Lower bounds from smaller clusters, for t d K⁻ K⁻ π⁻

Five point charges move in continuous three-dimensional space, with H = Σ pᵢ²/2mᵢ + Σᵢ<ⱼ qᵢqⱼ/rᵢⱼ and ħ = 1. Particles 1 to 5 are t, d, K⁻, K⁻, π⁻, with charges +1, +1, −1, −1, −1 and masses 26.58, 17.75, 4.672, 4.672, 1.321 in muon masses, so that energies are in muonic hartree. Only Coulomb forces act, and nothing decays. E is the bottom of the spectrum, at zero total momentum, with identical particles symmetric in space. Labels such as 13 name groups of particles. Bound E by splitting H.

Bounds are rounded outwards (lower ones down, upper ones up). Gaps, and percentages of them, come from the printed numbers.

If H is split into pieces, E is at least the sum of their ground energies. An attraction −g/r with kinetic energy νk²/2, where the momentum k is conjugate to the separation, has the ground energy −g²/(2ν). An isolated pair has ν = 1/mᵢ + 1/mⱼ:
attracting pairs | g | ν | energy alone
13, 14 | 1 | 1/26.58 + 1/4.672 | −1.987
15 | 1 | 1/26.58 + 1/1.321 | −0.6292
23, 24 | 1 | 1/17.75 + 1/4.672 | −1.849
25 | 1 | 1/17.75 + 1/1.321 | −0.6147

Drop the repulsions (12, 34, 35, 45) and divide each particle's kinetic energy equally among its attractions. Rounded down, the pairs get ν₁₃ = ν₁₄ = 0.1195; ν₁₅ = 0.3910; ν₂₃ = ν₂₄ = 0.1257; ν₂₅ = 0.3972, so E ≥ −½[2 × 1/0.1195 + 1/0.3910 + 2 × 1/0.1257 + 1/0.3972] ≥ −18.862. Better, particle 1 gives 0.5 to 13 and 0.5 to 14; 2 gives 0.5 to 23 and 0.5 to 24; 3 gives 0.52 to 13 and 0.48 to 23; 4 gives 0.52 to 14 and 0.48 to 24; 5 gives 0.5 to 15 and 0.5 to 25. Then ν₁₃ = ν₁₄ = 0.1301; ν₁₅ = ν₂₅ = 0.3785; ν₂₃ = ν₂₄ = 0.1309, and E ≥ −½[2 × 1/0.1301 + 2 × 1/0.3785 + 2 × 1/0.1309] ≥ −17.968.

At zero total momentum p₁ can be eliminated, and any combination Σcₙpₙ with cⱼ − cᵢ = 1 (and c₁ = 0) is conjugate to the separation of i and j. A semidefinite program picks
k₁₃ = 0.336p₂ + p₃ + 0.193p₄ + 0.205p₅, ν₁₃ = 0.1724
k₁₄ = 0.336p₂ + 0.193p₃ + p₄ + 0.205p₅, ν₁₄ = 0.1724
k₁₅ = 0.058p₂ + 0.036p₃ + 0.036p₄ + p₅, ν₁₅ = 0.413
k₂₃ = −0.38p₂ + 0.62p₃ − 0.134p₄ − 0.123p₅, ν₂₃ = 0.1784
k₂₄ = −0.38p₂ − 0.134p₃ + 0.62p₄ − 0.123p₅, ν₂₄ = 0.1784
k₂₅ = −0.07p₂ − 0.022p₃ − 0.022p₄ + 0.93p₅, ν₂₅ = 0.416
To three decimals, Σνk² is 0.094p₂² + 0.251p₃² + 0.251p₄² + 0.793p₅² + 0.075p₂·p₃ + 0.075p₂·p₄ + 0.075p₂·p₅ + 0.075p₃·p₄ + 0.076p₃·p₅ + 0.076p₄·p₅, and twice the kinetic energy is 0.094p₂² + 0.252p₃² + 0.252p₄² + 0.795p₅² + 0.075p₂·p₃ + 0.075p₂·p₄ + 0.075p₂·p₅ + 0.075p₃·p₄ + 0.075p₃·p₅ + 0.075p₄·p₅. Unrounded, the latter minus the former is positive semidefinite. So E ≥ −½[2 × 1/0.1724 + 1/0.413 + 2 × 1/0.1784 + 1/0.416] ≥ −13.819.

A triple can also keep part of a repulsion. Each takes a positive part of the kinetic form, which fixes its three ν (rounded here, with their shares of the isolated values; the rest of each is spent in triples that lack that pair). Its energy is at least inf (hφ)/φ for its Hamiltonian h and any φ > 0 (Barta). Here log φ is a polynomial of 255 terms in compactified distances, and Bernstein expansions verify the infimum. With optimized shares:
134: potential −0.38/r₁₃ − 0.38/r₁₄ + 0.5/r₃₄, with ν₁₃ = 0.07564 (30%), ν₁₄ = 0.07564 (30%), ν₃₄ < 0.00001. Its pair 13 alone would have −0.9545, and the triple is above −0.9559.
135 (and likewise 145): potential −0.22/r₁₃ − 0.5/r₁₅ + 0.5/r₃₅, with ν₁₃ = 0.04337 (17%), ν₁₅ = 0.22399 (28%), ν₃₅ = 0.13030 (13%). Its pair 13 alone would have −0.5580, and the triple is above −0.5634.
234: potential −0.37/r₂₃ − 0.37/r₂₄ + 0.5/r₃₄, with ν₂₃ = 0.07916 (29%), ν₂₄ = 0.07916 (29%), ν₃₄ < 0.00001. Its pair 23 alone would have −0.8647, and the triple is above −0.8660.
235 (and likewise 245): potential −0.21/r₂₃ − 0.5/r₂₅ + 0.5/r₃₅, with ν₂₃ = 0.04095 (15%), ν₂₅ = 0.23215 (29%), ν₃₅ = 0.09379 (9.7%). Its pair 23 alone would have −0.5385, and the triple is above −0.5433.
123 (and likewise 124): potential −0.4/r₁₃ − 0.42/r₂₃ + 0.5/r₁₂, with ν₁₃ = 0.1018 (40%), ν₂₃ = 0.1123 (42%), ν₁₂ = 0.0006 (0.64%). Its pair 23 alone would have −0.7854, and the triple is above −0.7920.
No attraction goes to 125. So E ≥ −0.9559 − 2 × 0.5634 − 0.8660 − 2 × 0.5433 − 2 × 0.7920 ≥ −5.620.

From above, 300 correlated Gaussians give E ≤ −4.047, in ball arithmetic. Relative to that energy:
pieces | E ≥ | gap | seconds
pairs, equal shares | −18.862 | 366% | –
pairs, tuned shares | −17.968 | 344% | –
pairs, mixed momenta | −13.819 | 241% | 0.04
triples | −5.620 | 39% | 97
Thus −5.620 ≤ E ≤ −4.047, from the row for triples. Triples close 84% of the gap that pairs leave.

The rest is uncertified. The triples' own trial energies add up to −5.584, so up to about 2.3% of their gap comes from bounding them, and the rest from the splitting. With the repulsions dropped, the best triples would give about −13.2. In the Gaussian state the repulsion is 1.98 (12), 1.82 (34) and 0.0190 (35, 45), or 39% of the pairs' gap of 9.772. Each triple's mean in that state exceeds its bound. The last column is the loss, relative to |E|, of the best splitting without that triple and its copies.
triple | mean | excess, over all copies | loss without it
134 | −0.6389 | 0.3170 | 13%
135 (×2) | −0.4121 | 0.3026 | 13%
234 | −0.5291 | 0.3369 | 12%
235 (×2) | −0.3857 | 0.3152 | 13%
123 (×2) | −0.6419 | 0.3002 | 58%

The relaxations' optimal ⟨1/r⟩, beside the Gaussian state's:
pairs | coupling | pairs' optimum | triples' optimum | Gaussians
12 | +1 | dropped | 0.83 | 1.98
13, 14 | −1 | 5.80 | 2.5 | 3.06
15 | −1 | 2.42 | 1.1 | 0.00951
23, 24 | −1 | 5.61 | 2.3 | 2.89
25 | −1 | 2.40 | 1.2 | 0.00951
34 | +1 | dropped | under 0.02 | 1.82
35, 45 | +1 | dropped | not resolved | 0.00951